A ground-state bootstrap for a spin-½ chain of period two with XIZ, ZX and XZ terms

Each cell n ∈ ℤ has two spins ½, with Pauli matrices (Xₙ, Yₙ, Zₙ) and (X′ₙ, Y′ₙ, Z′ₙ), and

H = Σₙ [−X′ₙZ′ₙ₊₁ + 1.5 Z′ₙXₙ₊₁ − 1.5 XₙZ′ₙ − 0.5 ZₙX′ₙ].

Without a trial state, bound ⟨X′ₙZ′ₙ₊₁⟩ and the energy per cell, e, in every translation-invariant ground state.

Bounds are rounded outwards (lower ones down, upper ones up). Widths and percentages come from the printed bounds.

A ground state is stationary and no local operator A can lower its energy, so ⟨[H, A]⟩ = 0 and ⟨A†[H, A]⟩ ≥ 0. For example,

[H, Xₙ] = 2i(−0.5YₙX′ₙ),
[H, Zₙ] = 2i(−1.5Z′ₙ₋₁Yₙ + 1.5YₙZ′ₙ),
[H, X′ₙ] = 2i(−1.5XₙY′ₙ + 1.5Y′ₙXₙ₊₁ − X′ₙ₋₁Y′ₙ),
[H, Z′ₙ] = 2i(0.5ZₙY′ₙ + Y′ₙZ′ₙ₊₁).

A semidefinite program over locally translation-invariant density matrices on five spins (ordered 1, 1′, 2, …) gives only ⟨X′ₙZ′ₙ₊₁⟩ ≥ −1. Each line adds one equation, or the real part of one inequality, rescaled and with its strings translated to the origin. It was picked for its gain and brevity, from up to 12 violated ones tried at that step. Its value at the previous optimum and the program's new bound follow. Any last steps that gained almost nothing are left out.
- A = X′₁ + 2iX₁Y′₁: ⟨15X₁Z′₁ − 8X′₁X₂ − 15Z′₁X₂ + 12X₁X₂ + 18X′₁Z′₂⟩ ≥ 12 (was −18.00), and now ⟨X′ₙZ′ₙ₊₁⟩ ≥ −0.423.
- A = X₁Z′₁: ⟨X′₁Z′₂⟩ ≥ 0 (was −0.42), and now ⟨X′ₙZ′ₙ₊₁⟩ ≥ −0.001.

Starting afresh from ⟨X′ₙZ′ₙ₊₁⟩ ≤ 1:
- A = 2Z₂ − iX′₁Y₂ + iZ′₁Y₂: ⟨3X₁X′₁ + 21X₁Z′₁ + 3Z₁X′₁ + Z₁Z′₁ + 3X′₁X₂ − 15Z′₁X₂ + 2X′₁X′₂ − 8X′₁Z′₂ + 14Z′₁Z′₂⟩ ≥ 12 (was −8.00), and now ⟨X′ₙZ′ₙ₊₁⟩ ≤ 0.798.
- A = X₁Y′₁X₂: ⟨3X₁X′₁ − 3X′₁X₂ + X₁Y′₁Y₂X′₂ + 2X₁Z′₁X₂Z′₂ − 2X′₁X₂X′₂X₃⟩ = 0 (was −1.15), and now ⟨X′ₙZ′ₙ₊₁⟩ ≤ 0.791.
- A = X₁X′₁Y₂: ⟨3Y′₁Y₂ + Y₁Y₂ − X₁X′₁X₂X′₂ + 3X₁X′₁Z₂Z′₂ + 2X′₁X₂Y′₂Y₃⟩ = 0 (was −0.98), and now ⟨X′ₙZ′ₙ₊₁⟩ ≤ 0.787.

Starting afresh from e ≤ 3.206:
- A = Z₁ − iY₁Z′₁: ⟨3X₁Z′₁ − 3Z′₁X₂ + X′₁Z′₂ + 3Z′₁Z′₂⟩ ≥ 3 (was −8.53), and now e ≤ 0.062.
- A = X₁ + iY₁X′₁ − iZ₁Y′₁: ⟨2X₁Z′₁ − 2Y₁Y′₁ − 3Z₁X′₁ − 4X′₁X₂ + 12Z′₁X₂ + 6X₁X₂ − 6X′₁Z′₂ + 6Z′₁Z′₂⟩ ≤ −2 (was 18.71), and now e ≤ 0.014.
- A = Y′₁: ⟨3X₁X′₁ − Z₁Z′₁ − 3X′₁X₂ + 2X′₁X′₂ − 2Z′₁Z′₂⟩ = 0 (was −2.00), and now e ≤ −0.143.

The state may be averaged over complex conjugation and over the Pauli strings that commute with H, which settles many equations. With the remaining ones that fit the window (for single strings A within it), and the inequalities of all A on k adjacent spins, the bounds are as follows. Widths are those of e, relative to the estimate |e| ≈ 3.19671 from the trial state below.

spins | k | equations | ⟨X′ₙZ′ₙ₊₁⟩ | e | width / |e| | time
4 | 1 | 3 | −0.447 to 1 | −3.240 to 0.001 | 101% | 0.1 s
5 | 2 | 17 | 0.170 to 0.737 | −3.20423 to −1.550 | 52% | 0.4 s
6 | 3 | 85 | 0.286 to 0.474 | −3.203 to −2.472 | 23% | 13 s

A matrix-product state of bond dimension 16 has ⟨X′ₙZ′ₙ₊₁⟩ = 0.2891 and proves e ≤ −3.19671. On five spins:

conditions | ⟨X′ₙZ′ₙ₊₁⟩
equations only | −1 to 1
equations, k = 1 | −0.395 to 1
equations, k = 2 | 0.170 to 0.737
e ≤ −3.19671 only | 0.231 to 0.370
equations, k = 2, e ≤ −3.19671 | 0.278 to 0.312

The interval from commutators, of width 0.567, is 4.1 times wider than the one from the trial energy, of width 0.139. On five spins positivity alone gives e ≥ −3.20557, and commutators raise that to −3.20423, closing about 15% of its gap to −3.19671. Without a trial state, the best bounds are 0.286 ≤ ⟨X′ₙZ′ₙ₊₁⟩ ≤ 0.474 and −3.203 ≤ e ≤ −2.472. They come from the first table's row for six spins. The programs' certificates are not printed.